Cluster expansion of a lattice gas on the fcc lattice of corners and face centres: how to share the energy among clusters

The infinite fcc lattice of corners and face centres consists of the integer points (x, y, z) with no odd coordinate (type A) or two (type B), with metric R² = x² + y² + z². Each site has an occupation n = 0 or 1, and H = Σ V nᵢnⱼ + Σ W nᵢnⱼnₖ − Σ μ nᵢ, counting each pair once, with couplings labelled by symmetry class. W₁ acts on every image of the equilateral triangle (0,0,0), (1,1,0), (1,0,1) (6 per site). W₂ acts on every image of the equilateral triangle (1,1,0), (1,0,1), (0,1,1) (2 per site).

class | R² | example | pairs per site
1 | 2 | (0,0,0) to (1,1,0), A–B | 3
1′ | 2 | (1,1,0) to (1,0,1), B–B | 3

Bound the ground-state energy per site, E₀, for (V₁, V₁′, W₁, W₂, μ) = (5, 2, 1, 3, 14), (3, 2, −1, −1, 3) and (4, 4, 1, −1, 28).

With spatial averages θ = ⟨n⟩, P = ⟨nᵢnⱼ⟩ and T = ⟨nᵢnⱼnₖ⟩, the energy per site is E = 3V₁P₁ + 3V₁′P₁′ + 6W₁T₁ + 2W₂T₂ − (1/4)μθ_A − (3/4)μθ_B. If a cluster's energy ε averages to E over its symmetry images, then E₀ ≥ min ε. Equal shares divide each coefficient by the number of such terms in the cluster. Optimized shares, from a linear program, move weight between terms that are congruent under the lattice's symmetries. Consistent marginals also allow differences of congruent products that are not in H, which average to zero too. Every bound is checked exactly on all states. The clusters need not be nested, and a site's letter also stands for its value.

sites | cluster | terms in θ_A, θ_B, P₁, P₁′, T₁, T₂ | states up to symmetry
4 | a (0,0,0), b (1,1,0), c (1,0,1), d (0,1,1) | 1, 3, 3, 3, 3, 1 | 8
7 | a (0,0,0), b (1,1,0), c (1,0,1), d (0,1,1), e (2,1,1), f (1,2,1), g (1,1,2) | 1, 6, 3, 12, 3, 8 | 40
10 | a (0,0,0), b (1,1,0), c (2,2,0), d (1,0,1), e (0,1,1), f (2,1,1), g (1,2,1), k (2,0,2), l (1,1,2), m (0,2,2) | 4, 6, 12, 12, 12, 8 | 90
13 | a (0,−1,−1), b (−1,0,−1), c (1,0,−1), d (0,1,−1), e (−1,−1,0), f (1,−1,0), g (0,0,0), k (−1,1,0), l (1,1,0), m (0,−1,1), o (−1,0,1), p (1,0,1), r (0,1,1) | 1, 12, 12, 24, 24, 8 | 288
14 | a (0,0,0), b (2,0,0), c (1,1,0), d (0,2,0), e (2,2,0), f (1,0,1), g (0,1,1), k (2,1,1), l (1,2,1), m (0,0,2), o (2,0,2), p (1,1,2), r (0,2,2), s (2,2,2) | 8, 6, 24, 12, 24, 8 | 554

The 4-site cluster can be checked by hand. The table below lists its states up to symmetry, with their sums of the terms in θ_A, θ_B, P₁, P₁′, T₁, T₂, and their energies.
For (5, 2, 1, 3, 14), equal shares for (θ_A, θ_B, P₁, P₁′, T₁, T₂) are (−7/2, −7/2, 5, 2, 2, 6), which gives ε₁ ≥ −5.
For (3, 2, −1, −1, 3), equal shares are (−3/4, −3/4, 3, 2, −2, −2), which gives ε₂ ≥ −3/4.
For (4, 4, 1, −1, 28), equal shares are (−7, −7, 4, 4, 2, −2), which gives ε₃ ≥ −11.

abcd | sums of its terms | 2ε₁ | 4ε₂ | ε₃
0000 | 0, 0, 0, 0, 0, 0 | 0 | 0 | 0
0001 | 0, 1, 0, 0, 0, 0 | −7 | −3 | −7
0011 | 0, 2, 0, 1, 0, 0 | −10 | 2 | −10
0111 | 0, 3, 0, 3, 0, 1 | 3 | 7 | −11
1000 | 1, 0, 0, 0, 0, 0 | −7 | −3 | −7
1001 | 1, 1, 1, 0, 0, 0 | −4 | 6 | −10
1011 | 1, 2, 2, 1, 1, 0 | 7 | 15 | −7
1111 | 1, 3, 3, 3, 3, 1 | 38 | 16 | 0

For (5, 2, 1, 3, 14), take particles only where z ≡ 1 mod 2 (4-site cell, space group P4/mmm). Its moments (θ_A, θ_B, P₁, P₁′, T₁, T₂) are (0, 2/3, 0, 1/3, 0, 0), so E₀ ≤ −5. The table gives a lowest state of each cluster under equal shares, and its lower bounds. Gaps, in brackets, are relative to the ordering energy (a uniformly random configuration’s energy minus this one’s), −1/4 + 5 = 19/4. Consistent marginals gain nothing over optimized shares on these clusters. An entry “same” repeats the bound to its left.

sites | lowest state | equal | optimized
4 | 0011 | −5 | same
7 | 1000011 | −13/2 (32%) | −5
10 | 0001111000 | −5 | same
13 | 0110110110110 | −5 | same
14 | 00000111100000 | −5 | same

So E₀ = −5. On 7 sites equal shares pick 1000011, which, averaged over the cluster's symmetries, gives ⟨b⟩ = 0 but ⟨e⟩ = 2/3, although these are congruent.

For (3, 2, −1, −1, 3), take particles on type A and vacancies on type B. Its moments are (1, 0, 0, 0, 0, 0), so E₀ ≤ −3/4. Gaps, in brackets, are relative to the ordering energy, 5/4 + 3/4 = 2. Consistent marginals gain nothing over optimized shares on these clusters.

sites | lowest state | equal | optimized
4 | 0001 | −3/4 | same
7 | 1000001 | −9/8 (19%) | −3/4
10 | 0000110000 | −3/4 | same
13 | 0000001000000 | −3/4 | same
14 | 00000011000000 | −3/4 | same

So E₀ = −3/4.

For (4, 4, 1, −1, 28), take vacancies on type A and particles on type B. Its moments are (0, 1, 0, 1, 0, 1), so E₀ ≤ −11. Gaps, in brackets, are relative to the ordering energy, −15/2 + 11 = 7/2. Consistent marginals gain nothing over optimized shares on these clusters.

sites | lowest state | equal | optimized
4 | 0111 | −11 | same
7 | 1000111 | −59/4 (107%) | −11
10 | 0101111010 | −11 | same
13 | 1111110111111 | −11 | same
14 | 00100111100100 | −11 | same

So E₀ = −11.

The linear programs for the two largest clusters took 0.1 s on 13 sites and 0.2 s on 14 sites.